O(5) quantum rotors on the kagome lattice

Each site of the infinite kagome lattice (corner-sharing triangles) has a unit vector n with 5 components, whose squared angular momentum L² has levels l(l + 3). A site has 4 neighbours.
H = ½ Σ L_i² − 5 Σ_⟨ij⟩ n_i·n_j.
Bound the ground-state energy per site, e.

Bounds are rounded outwards (lower ones down, upper ones up). Gaps come from the printed bounds.

Write the coupling as −10n·γn, where the matrix γ has 1/4 on bonds. Then −1 ≤ γ ≤ 1, and dropping L² gives e ≥ −10. Next give each bond the share |γ_ij| of its ends' kinetic energy. Its ground state is rotation invariant, and there it is |γ_ij| times the pendulum L² − 20 cos θ, with cos θ = n_i·n_j, which is tridiagonal on the zonal harmonics C_l, since cos θ C_l = ((l + 3)C_(l+1) + l C_(l−1))/(2l + 3). Its off-diagonal entries are negative, so putting any positive numbers in place of the C_l bounds it by the least ratio of a row's value to its C_l. Successive ratios C_l/C_(l−1) = 0.492, 0.357, 0.266, 0.207, 0.205, 1, 1, … give at least −9.844. The shares add up to ½ per site, so e ≥ −4.922.

Completing a square gives L_i² ≥ div F_i − F_i² for any tangent field F_i. For a matrix B = b(γ), let F_i be the part of (Bn)_i tangent to the sphere, and s = n_i·(Bn)_i. Then L_i² ≥ 4(B_ii − s) + s² − (Bn)_i², and s² − 4s ≥ −4. What is left of H is a quadratic form in unit vectors, which its extreme eigenvalue bounds, so
e ≥ 2 tr b − 2 − ½ max(b² + 20γ),
with the trace taken per site and the maximum over −1 ≤ γ ≤ 1. Closed walks give tr γ² = 4/4² = 1/4, tr γ³ = 4/4³ = 1/16, tr γ⁴ = 28/4⁴, tr γ⁵ = 60/4⁵ and tr γ⁶ = 264/4⁶, while tr γ = 0.
b = 3.8 − 2.63γ has tr b = 3.8 and b² + 20γ = 14.44 + 0.012γ + 6.9169γ² ≤ 21.369, so e ≥ −5.085.
b = 4.46 − 2.61γ − 1.27γ² has tr b = 4.1425 and b² + 20γ = 19.8916 − 3.2812γ − 4.5163γ² + 6.6294γ³ + 1.6129γ⁴ ≤ 20.337, so e ≥ −3.884.
b = 4.49 − 2.31γ − 1.1γ² − 0.64γ³ has tr b = 4.175 and b² + 20γ = 20.1601 − 0.7438γ − 4.5419γ² − 0.6652γ³ + 4.1668γ⁴ + 1.408γ⁵ + 0.4096γ⁶ ≤ 20.196, so e ≥ −3.748.
The spherical model's b = √(20 − 20γ) has tr b ≥ 4.2640 by Gauss quadrature, so e ≥ −3.472, which is the spin-wave energy less 2.

From above, independent rotors with |ψ|² = exp(κ cos θ) have ⟨cos θ⟩ = m(κ) = I_(5/2)(κ)/I_(3/2)(κ) and energy ½κm − 10m². At κ = 7, m = 0.7381 and e ≤ −2.864. If |ψ|² is the distribution of the directions of correlated Gaussian vectors, the bound is only −2.570.

The table collects the lower bounds, by the degree of b. Gaps to −2.864 are relative to the best trial state's |e|, 2.864.
method | e ≥ | gap | seconds
single bonds | −4.922 | 72% | –
degree 1 | −5.085 | 78% | 0.007
degree 2 | −3.884 | 36% | 0.01
degree 3 | −3.748 | 31% | 0.01
degree 5 | −3.551 | 24% | 0.02
degree 8 | −3.492 | 22% | 0.1
square root | −3.472 | 21% | 0.08
So −3.472 ≤ e ≤ −2.864. Second-order perturbation theory gives −(2 × 25)/20 ≈ −2.500, above a trial state. Spin waves give −10 + 2 × 4.264 ≈ −1.47, above a trial state.

With N components, the coupling scaled as N(N − 1), and the better lower bound's gap relative to the size of the upper bound:
N | factor | e ≥ (bonds) | e ≥ (square root) | e ≤ | state | gap
2 | 0.1 | −0.536 | −0.451 | −0.352 | product | 28%
3 | 0.3 | −1.531 | −1.165 | −0.943 | product | 24%
9 | 3.6 | −17.32 | −11.64 | −9.88 | Gaussian | 18%
16 | 12 | −57.00 | −37.35 | −34.11 | Gaussian | 9.5%
32 | 49.6 | −233.80 | −150.66 | −144.04 | Gaussian | 4.6%